Sharing the kinetic energy among the terms of the potential 2r^(3/2) + 0.5r³ + r⁴

In the continuum in three dimensions, H = −∇² + V(r) (ħ = 1, mass ½), with V(r) = 2r^(3/2) + 0.5r³ + r⁴. Bound the lowest level E for ℓ = 1, ℓ = 3 and ℓ = 5 by splitting H into three one-term problems. Errors, in brackets, are relative to the kinetic energy.

Bounds are rounded outwards (lower ones down, upper ones up), and the scaled levels ε are rounded down. Errors come from the printed numbers.

Give each term a share x of T = −∇². The lowest level of a sum is at least the sum of the lowest levels, which by scaling are 2^(4/7) x^(3/7) ε for 2r^(3/2), 0.5^(2/5) x^(3/5) ε for 0.5r³ and x^(2/3) ε for r⁴. Each ε is the level for coefficients of unit size. It depends on λ, where the centrifugal term is (λ² − ¼)/r². Validated node counts bound ε from below. The best shares make ⟨T⟩ equal in the pieces' own ground states. Next, λ²/r² can have its own shares y, so that a piece's kinetic part is proportional to x(−d²/dr² − 1/(4r²)) + yλ²/r², and its own λ is λ√(y/x). The best y make the pieces agree on ⟨1/r²⟩ too. Moments are uncertified, as is a piece's slack, which is its energy in the true state minus its lowest level. Errors are measured from the middle of the true level's interval.

For ℓ = 1, λ = 1.5, and the true level has 10.07542 < E < 10.07543, ⟨T⟩ ≈ 5.75 and ⟨1/r²⟩ ≈ 1.47. With ε = 4.25082, 6.19185 and 7.10844, equal shares give 3.945 + 2.427 + 3.417, or E ≥ 9.78 (5.1%), and ⟨T⟩ ≈ 5.07, 4.37 and 6.83. Shares 0.268, 0.169 and 0.563 give 3.5926 + 1.6149 + 4.8467, or E ≥ 10.054 (0.37%), with ⟨T⟩ ≈ 5.75, 5.73 and 5.74, and ⟨1/r²⟩ ≈ 1.57, 1.47 and 1.43. With both kinds of share:
term | x | y | own λ | ε | level | ⟨1/r²⟩ | share of slack
2r^(3/2) | 0.22 | 0.303 | 1.7604 | 4.63642 | 3.60065 | 1.47 | 71%
0.5r³ | 0.17 | 0.168 | 1.4912 | 6.16655 | 1.61399 | 1.48 | 1%
r⁴ | 0.61 | 0.529 | 1.3969 | 6.74581 | 4.85200 | 1.47 | 28%
This sums to E ≥ 10.0666 (0.15%), so y removes 59% of the error. The radial function r exp(−½(r/b)²) has ⟨H⟩ ≈ 2.5/b² + 3.83537b^(3/2) + 2.25676b³ + 8.75b⁴. At b = 0.658 that is 5.7742 + 2.0471 + 0.6429 + 1.6403, so E ≤ 10.105 (0.51%). The radial function r exp(−½(r/b)^2.2) has ⟨H⟩ ≈ 3.02301/b² + 3.342545b^(3/2) + 1.68751b³ + 5.8655b⁴. At b = 0.725 that is 5.75127 + 2.06340 + 0.64307 + 1.62053, so E ≤ 10.0783 (0.050%).

For ℓ = 3, λ = 3.5, and the true level has 19.49697 < E < 19.49698, ⟨T⟩ ≈ 11.5 and ⟨1/r²⟩ ≈ 0.711. With ε = 7.10007, 12.2734 and 14.9234, equal shares give 6.589 + 4.811 + 7.174, or E ≥ 18.57 (8.1%), and ⟨T⟩ ≈ 8.47, 8.66 and 14.3. Shares 0.194, 0.163 and 0.643 give 5.2246 + 3.1323 + 11.1175, or E ≥ 19.474 (0.20%), with ⟨T⟩ ≈ 11.5, 11.5 and 11.5, and ⟨1/r²⟩ ≈ 0.743, 0.715 and 0.701. With both kinds of share:
term | x | y | own λ | ε | level | ⟨1/r²⟩
2r^(3/2) | 0.15 | 0.211 | 4.1511 | 7.98383 | 5.26168 | 0.712
0.5r³ | 0.16 | 0.165 | 3.5543 | 12.4471 | 3.14144 | 0.711
r⁴ | 0.69 | 0.624 | 3.3284 | 14.2008 | 11.08865 | 0.711
This sums to E ≥ 19.4917 (0.046%), so y removes 77% of the error. The radial function r³ exp(−½(r/b)^2.3) has ⟨H⟩ ≈ 6.29437/b² + 4.73213b^(3/2) + 3.10762b³ + 12.44914b⁴. At b = 0.739 that is 11.52560 + 3.00624 + 1.25418 + 3.71293, so E ≤ 19.4990 (0.018%).

For ℓ = 5, λ = 5.5, and the true level has 29.92771 < E < 29.92772, ⟨T⟩ ≈ 18.1 and ⟨1/r²⟩ ≈ 0.494. With ε = 9.76623, 18.9161 and 23.9406, equal shares give 9.06 + 7.42 + 11.51, or E ≥ 27.9 (11%), and ⟨T⟩ ≈ 11.7, 13.3 and 23.0. Shares 0.155, 0.156 and 0.689 give 6.5274 + 4.7021 + 18.6759, or E ≥ 29.905 (0.13%), with ⟨T⟩ ≈ 18.0, 18.1 and 18.1, and ⟨1/r²⟩ ≈ 0.510, 0.497 and 0.490. With both kinds of share:
term | x | y | own λ | ε | level | ⟨1/r²⟩
2r^(3/2) | 0.11 | 0.165 | 6.7361 | 11.3529 | 6.550768 | 0.494
0.5r³ | 0.15 | 0.158 | 5.6448 | 19.4144 | 4.713752 | 0.495
r⁴ | 0.74 | 0.677 | 5.2607 | 22.8079 | 18.659777 | 0.494
This sums to E ≥ 29.9242 (0.019%), so y removes 85% of the error. The radial function r⁵ exp(−½(r/b)^2.3) has ⟨H⟩ ≈ 9.488227/b² + 6.06706b^(3/2) + 4.95085b³ + 22.60885b⁴. At b = 0.724 that is 18.10122 + 3.73754 + 1.87886 + 6.21202, so E ≤ 29.9297 (0.011%).